Ground-state energy in the plane of matter with the softened repulsion 1/(r² + 2)³

Identical classical particles lie in the plane at mean density 1, with the pair energy v(r) = 1/(r² + 2)³. Bound e₀, the infimum of the energy per particle e over all periodic configurations, with any cell and any number of particles in it.

Bounds are rounded outwards (lower ones down, upper ones up). Gaps come from the printed bounds.

The potential is a mixture of Gaussians, v = ∫ exp(−τr²) dμ with dμ = τ² exp(−2τ) dτ/Γ(3). Each is positive and has a positive transform, so it contributes at least the larger of 0 and [(π/τ) − 1]/2. So split v at τ = π into the narrow part s and the wide part w, with ŵ(k) = ∫₀^π (π/τ) exp(−π²k²/τ) dμ. Poisson summation gives
e = b + ½ Σ n s(r) + ½ Σ m ŵ(k),
where n is the mean number of partners at distance r, m ≥ 0 is the Bragg intensity at |k| > 0 (1 for each reciprocal vector of a lattice), and transforms use exp(−2πik·x). Both sums are nonnegative, as in Onsager's argument, so e₀ ≥ b = [ŵ(0) − w(0)]/2 ≈ (0.387358 − 0.1186922)/2, which rounds down to 0.1343329.

Crystals, with both sums taken over all shells and their tails bounded:
crystal | first two r (n) | ½ Σ n s | first two k (m) | ½ Σ m ŵ | e, at most
triangular | 1.075 (6), 1.861 (6) | 0.000285 | 1.075 (6), 1.861 (6) | 0.001108 | 0.135726
square | 1 (4), 1.414 (4) | 0.000338 | 1 (4), 1.414 (4) | 0.001470 | 0.136141
honeycomb | 0.877 (3), 1.52 (6) | 0.000564 | 0.76 (1.5), 1.316 (6) | 0.004156 | 0.139053
kagome | 0.931 (4), 1.612 (4) | 0.00052923 | 0.62 (0.67), 1.075 (0.67) | 0.00556889 | 0.140432
Carried to more digits, the first has e ≤ 0.1357255101450.

The sums can't both be small. For any radial Schwartz function g, Σ n g(r) − Σ m ĝ(k) = ĝ(0) − g(0), so g ≤ s and ĝ ≥ −ŵ give Cohn and Kumar's bound e₀ ≥ b + [ĝ(0) − g(0)]/2. One shell, the same in r and k, satisfies this identity for every cubic in x = πr² times e⁻ˣ if 2x² − 9x + 6 = 0 and n = m = eˣ/(2x − 1). The larger root is x = 3.686, so r = 1.0832 and n = 6.260. A cubic can thus gain at most (6.260/2)(8.887×10⁻⁵ + 0.0003411), which rounds up to 0.00135. With x = πr² and y = πk², the transform takes x, x², x³ times e⁻ˣ to 1 − y, 2 − 4y + y², 6 − 18y + 9y² − y³ times e⁻ʸ. So
g = (−0.008899 + 0.0003704x + 0.002664x² − 0.0005019x³) e⁻ˣ has
ĝ = (−0.006212 − 0.0019922y − 0.0018531y² + 0.0005019y³) e⁻ʸ.
Interval arithmetic proves both inequalities for this pair, which gains 0.0013435: e₀ ≥ 0.135676.

Optimized polynomials, verified in the same way. Gaps are relative to the correlation energy, 0.06062, by which the upper bound undercuts the 0.19635 of uncorrelated particles. The shells (uncertified) are the first with a weight over 0.001 in the relaxed optimum, the cheapest n, m ≥ 0 that obey Poisson's formula to that degree. No configuration need have them.
degree | r (n) | k (m) | lower bound | gap | seconds
3 | 1.083 (6.26) | 1.083 (6.26) | 0.1356786 | 0.077% | 0.08
7 | 1.075 (6.03), 1.92 (9.31) | 1.075 (6.03), 1.92 (9.31) | 0.13572083 | 0.0077% | 0.1
11 | 1.075 (6.01), 1.884 (7.32) | 1.075 (6.01), 1.884 (7.32) | 0.13572409 | 0.0023% | 0.2
19 | 1.075 (6), 1.861 (6) | 1.075 (6), 1.861 (6) | 0.1357255071 | 5.0×10⁻⁶% | 0.3
31 | 1.075 (6), 1.861 (6) | 1.075 (6), 1.861 (6) | 0.1357255101388 | 1.0×10⁻⁸% | 0.7
So 0.1357255101388 ≤ e₀ ≤ 0.1357255101450.

With the g of degree 31, Σ n (s − g) is at most twice the gap of 6.2×10⁻¹² in any configuration at least as good as the best crystal here. For r ≤ 0.85, s − g ≥ 0.00046, so a particle averages at most 2.7×10⁻⁸ partners there, where an ideal gas has 2.3. For r ≤ 0.95, s − g ≥ 1×10⁻⁴, so a particle averages at most 1.3×10⁻⁷ partners there, where an ideal gas has 2.8. For 1.25 ≤ r ≤ 1.55, s − g ≥ 2.4×10⁻⁵, so a particle averages at most 5.2×10⁻⁷ partners there, where an ideal gas has 2.6.